A donor in a parabolic well and a perpendicular magnetic field

The confinement has ω_z = 0.5, and B = 0.5 lies along z. In effective atomic units and without spin, H = ½(p + A)² + 0.125z² − 1/r, with A = (−0.25y, 0.25x, 0). Enclose E, the lowest level with L_z = m = 0 and even parity under z → −z, in the 3D continuum.

Bounds, including intermediate ones, are rounded outwards (lower ones down, upper ones up), and each ε up to which W ≥ 0 is proved is rounded down. Gaps and percentages come from the printed numbers.

In this sector H = H₀ − 1/r with H₀ = ½p² + 0.03125ρ² + 0.125z², where ρ² = x² + y². Its transverse frequency is 0.25. Its spectrum in the sector starts at E₀ = 0.25 + 0.5·0.5 = 0.5.

Dropping the harmonic terms leaves the Coulomb level n = 1, so E ≥ −1/2. By the diamagnetic inequality, 0.445(p + A)² − 1/r ≥ −0.5/0.89. The rest of H is at least 0.1104, so E ≥ −0.4514. Giving 0.43p² to the attraction puts its level n = 1 at −0.5/0.86. Then H₀ − 0.43p² starts at 0.5·√0.14 ≥ 0.1870. Together, E ≥ −0.3944. From above, the trial function e^(−λr) with nℓ = 1s has ⟨H⟩ = 0.5λ² − λ + 0.1875/λ², and λ = 1.2 gives E ≤ −0.3497.

To prove E ≥ ε, show that H − ε has no negative eigenvalue. For a share t of the kinetic energy, write H − ε = [t(p² + λ²)/2 − 1/r] + W. The bracket is diagonal in the Sturmians, which are Coulomb functions with the common exponent λ and ⟨1/r⟩ = 1. Its entries are tλn − 1, with n = radial nodes + ℓ + 1, so only the first few are negative. If W ≥ 0, then W ≥ WP(PWP)⁻¹PW for any projector P (Aronszajn), and with P on a few Sturmians that leaves a finite matrix. For one function φ, with w = ⟨s, Wφ⟩ on each Sturmian s, the determinant changes sign, so that one negative eigenvalue is lifted, if ⟨φ, Wφ⟩ + Σw²/(tλn − 1) < 0. Sturmians left out of a table have w = 0.

Take t = 0.737, λ = 1.3 and ε = −0.3675. Then H₀ − 0.3685p² starts at 0.5·√0.263 ≥ 0.25641. That is at least ε + tλ²/2 = 0.255265, so W ≥ 0. For the single Sturmian φ with nℓ = 1s,
  Wφ = [0.3419/r − 0.4775 + 0.03125ρ² + 0.125z²]φ.
The table has each operator's element between s and φ at λ = 1. By scaling, w is their sum with the weights −0.4775/1.3 ≈ −0.36731, 0.03125/1.3³ ≈ 0.014224 and 0.125/1.3³ ≈ 0.056896, plus 0.3419 for s = φ.
s (nℓ) | overlap | ρ² | z² | w | tλn − 1 | w²/(tλn − 1)
1s | 1 | 2 | 1 | 0.05993 | −0.0419 | −0.08572
2s | −√2/2 | −3√2 | −3√2/2 | 0.07869 | 0.9162 | 0.006758
3s | 0 | 2√3 | √3 | 0.1478 | 1.8743 | 0.01165
3d | 0 | −√6 | √6 | 0.1045 | 1.8743 | 0.005826
4s | 0 | −1 | −1/2 | −0.04267 | 2.8324 | 6.428e-4
4d | 0 | 1 | −1 | −0.04267 | 2.8324 | 6.428e-4
The last column and ⟨φ, Wφ⟩ = 0.05993 add up to −2.7e-4 < 0. That lifts the bracket's only negative entry, so E ≥ −0.3675.

Now P takes all Sturmians with n ≤ N. The upper bound is Rayleigh–Ritz's in the same shells, with its own λ, and both are checked in interval arithmetic.
N | functions | λ | t | lower | upper | gap/binding | seconds, given λ
1 | 1 | 1.4 | 0.6678 | −0.3664 | −0.349 | 0.020 | 0.01
2 | 2 | 1.8 | 0.4539 | −0.3660 | −0.3590 | 0.0081 | 0.01
3 | 4 | 1.5 | 0.604 | −0.364997 | −0.36422 | 9.0e-4 | 0.01
5 | 9 | 1.5 | 0.604 | −0.364908 | −0.364866 | 4.9e-5 | 0.01
7 | 16 | 2 | 0.3793 | −0.3648997 | −0.3648951 | 5.3e-6 | 0.04
10 | 30 | 2.5 | 0.2548 | −0.364896810 | −0.364896776 | 3.9e-8 | 0.04
The binding energy obeys 0.864896776 ≤ E₀ − E ≤ 0.864896810, and relative gaps use its lower end. The earlier lower bounds fall short of the best upper one by 16% (free atom), 10% (diamagnetic inequality), 3.4% (shared kinetic energy) and 0.30% (one-function projection). For a host like InP (mass 0.08, permittivity 12.5) the energy unit is 13.9 meV, so this level lies about 12.0 meV below E₀ at 4.81 T.

Perturbation theory from −1/2 adds 0.1875 at first order, and −129/1024 (ℓ = 0) and −15/512 (ℓ = 2) at second order. Its total, −0.468, is below the best lower bound by 12% of the binding energy.

At N = 5 and λ = 1.5, a small t leaves more Sturmians with tλn < 1, and a large t makes W ≥ 0 fail sooner:
t | 1/(tλ) | W ≥ 0 is proved up to ε = | lower
0.06 | 11.1 | 0.4172 | none found
0.2 | 3.33 | 0.2222 | −0.36532
0.3 | 2.22 | 0.0808 | −0.36509
0.604 | 1.10 | −0.3649 | −0.364908
0.8 | 0.833 | −0.6764 | −0.677

The best Ritz function's moments (uncertified), with the first trial's in brackets, are ⟨1/r⟩ ≈ 1.17 (1.20), ⟨ρ²⟩ ≈ 1.35 (1.39) and ⟨z²⟩ ≈ 0.546 (0.694). The weights of ℓ = 0, 2 and 4 are 0.9968, 0.0031 and 2.4e-5.

Other levels, bounded the same way:
sector | level | lower | upper | level − E ≥ | ≤
m = 0, odd in z | 1 | 0.49702 | 0.49704 | 0.86191 | 0.86194
m = −1, even in z | 1 | 0.05592 | 0.05593 | 0.42081 | 0.42083
m = −1, odd in z | 1 | 0.63792 | 0.63794 | 1.00281 | 1.00284

Varying B:
B | E₀ | binding at least | at most
0.175 | 0.3375 | 0.74271 | 0.74272
0.35 | 0.425 | 0.81240 | 0.81246
0.5 | 0.5 | 0.86489 | 0.86490
0.7 | 0.6 | 0.92674 | 0.92679